Weighted Anderson clusters for a spin-½ Heisenberg strip with three sites, one triangle and one pendant spin per cell

Each cell n ∈ ℤ has spins aₙ, bₙ and cₙ of length ½ (ħ = 1), and

H = Σₙ [aₙ·bₙ + 0.25 (aₙ·cₙ + cₙ·aₙ₊₁) − aₙ·aₙ₊₁].

Bound the ground-state energy per cell, e, by sharing each coupling among its copies in a finite cluster, equally and then optimally.

Gaps and percentage ranges come from the printed, rounded bounds, and the ranges are rounded outwards (lower ends down, upper ends up).

If the translates of K add up to H, then e is at least K's lowest level. All bounds are verified and rounded outwards. On the consecutive sites a₁, b₁, c₁, a₂ (written a₁…a₂), equal shares give

K = a₁·b₁ + (1/4) (a₁·c₁ + c₁·a₂) − a₁·a₂.

For total spin 0, with a₁ + b₁ of length 0 or 1, the matrix is [[−15/16, −5√3/16], [−5√3/16, 11/16]]. The sectors of K begin at −(1 + √61)/8 ≈ −1.1013 for total spin 0 (2 multiplets), −0.810 for 1 (3) and 0.125 for 2 (1). So e ≥ −1.102.

On c₁…a₃, equal shares give

K = a₂·b₂ + (1/4) a₂·c₂ + (1/8) (c₁·a₂ + c₂·a₃) − a₂·a₃.

The sectors of K begin at −1.024 for total spin ½ (5 multiplets), −0.828 for 3/2 (4) and 0.125 for 5/2 (1). So e ≥ −1.024.

The lowest multiplet has ⟨c₁·a₂⟩ = −0.09 and ⟨c₂·a₃⟩ = −0.64. To first order, moving part of a positive coupling to a copy with a higher mean raises the level. Optimizing and rounding gives

K = a₂·b₂ + 0.25 a₂·c₂ + 0.25 c₁·a₂ − a₂·a₃.

The sectors of K begin at −0.973 for total spin ½, −0.853 for 3/2 and 0.125 for 5/2. The lowest is a root of 128λ³ + 48λ² − 96λ − 21. So e ≥ −0.973.

Matrix-product states of bond dimension χ give e ≤ −0.847 (χ = 2), −0.8798 (χ = 4) and −0.8809 (χ = 8 to 48). For 13 of the 28 clusters tried, picked by their results, the table has the lower bound with equal shares, that level's total spin, and the bound with optimized shares. A gap is the distance to −0.8809 as a fraction of |e| ≈ 0.8809.

cluster | spins | states | equal shares | total spin | gap | optimized | gap | time
a₁…a₂ | 4 | 16 | −1.102 | 0 | 25% | −1.102 | 25% | 0.01 s
a₁…b₂ | 5 | 32 | −0.955 | ½ | 8.4% | −0.955 | 8.4% | 0.01 s
a₁…c₂ | 6 | 64 | −0.934 | 1 | 6.0% | −0.924 | 4.9% | 0.02 s
c₁…c₃ | 7 | 128 | −0.917 | 3/2 | 4.1% | −0.916 | 4.0% | 0.02 s
a₁…b₃ | 8 | 256 | −0.920 | 1 | 4.4% | −0.905 | 2.7% | 0.08 s
a₁…c₃ | 9 | 512 | −0.910 | 3/2 | 3.3% | −0.899 | 2.1% | 0.1 s
c₁…c₄ | 10 | 1024 | −0.901 | 2 | 2.3% | −0.895 | 1.6% | 0.4 s
a₁…b₄ | 11 | 2048 | −0.908 | 3/2 | 3.1% | −0.893 | 1.4% | 0.4 s
a₁…c₄ | 12 | 4096 | −0.902 | 2 | 2.4% | −0.8902 | 1.1% | 3 s
b₁…a₅ | 12 | 4096 | −0.934 | degenerate | 6.0% | −0.895 | 1.6% | 2 s
c₁…b₅ | 12 | 4096 | −0.902 | 2 | 2.4% | −0.8902 | 1.1% | 2 s
c₁…c₅ | 13 | 8192 | −0.895 | 5/2 | 1.6% | −0.8888 | 0.90% | 6 s
a₁…b₅ | 14 | 16384 | −0.902 | 2 | 2.4% | −0.8878 (unconverged) | 0.78% | 12 s

So −0.8878 ≤ e ≤ −0.8809. The lower bound comes from the row a₁…b₅, by a separate certificate that is not printed. Optimized, a₁…b₄ already beats the −0.895 of 13 spins with equal shares. The cluster b₁…a₅, which cuts a₁·b₁, a₁·c₁, a₁·a₂ on the left and a₅·b₅, a₅·c₅, a₅·a₆ on the right, leaves an optimized gap of 0.0141, which is 1.5 times the 0.0093 of c₁…b₅, which cuts a₁·c₁, a₁·a₂ on the left and a₅·c₅, a₅·a₆ on the right. On a₁…b₄ optimizing gains 0.015. With the rest kept equal, reweighting aₙ·bₙ alone recovers 38% of the unrounded gain; aₙ·cₙ and cₙ·aₙ₊₁ alone, 2%; aₙ·aₙ₊₁ alone, 0.2% (separate gains need not add up).

On c₁…c₅, the rounded shares below, listed from left to right, prove e ≥ −0.8889. This cluster's −0.8888 in the table above uses the shares before rounding. At the optimum, some state of the lowest level gives all copies of a term one mean. The means are uncertified.

term | copies' means at equal shares | new shares | common mean at the optimum | trial state
aₙ·bₙ | −0.65, −0.60, −0.60, −0.65 | 0.11, 0.39, 0.39, 0.11 | −0.617 | −0.622
aₙ·cₙ | −0.21, −0.22, −0.22, −0.18 | 0.01, 0.09, 0.12, 0.03 | −0.217 | −0.215
cₙ·aₙ₊₁ | −0.18, −0.22, −0.22, −0.21 | 0.03, 0.12, 0.09, 0.01 | −0.217 | −0.215
aₙ·aₙ₊₁ | 0.17, 0.17, 0.17 | −0.27, −0.46, −0.27 | 0.163 | 0.152

The classical energy is −0.625, so fluctuations deepen it by 40.9 to 42.1%. Linear spin-wave theory gives −0.8007, above [−0.8878, −0.8809].

With coupling J on aₙ·aₙ₊₁, the cluster c₁…a₃ has these rounded best shares. The upper bounds use χ ≤ 16.

J | equal-share bound | shares of cₙ·aₙ₊₁ | e ≥ | e ≤
−0.25 | −0.888 | 0.25, 0 | −0.822 | −0.795
−0.5 | −0.928 | 0.25, 0 | −0.868 | −0.816
−1.5 | −1.132 | 0.25, 0 | −1.087 | −0.965
−2 | −1.247 | 0.25, 0 | −1.205 | −1.061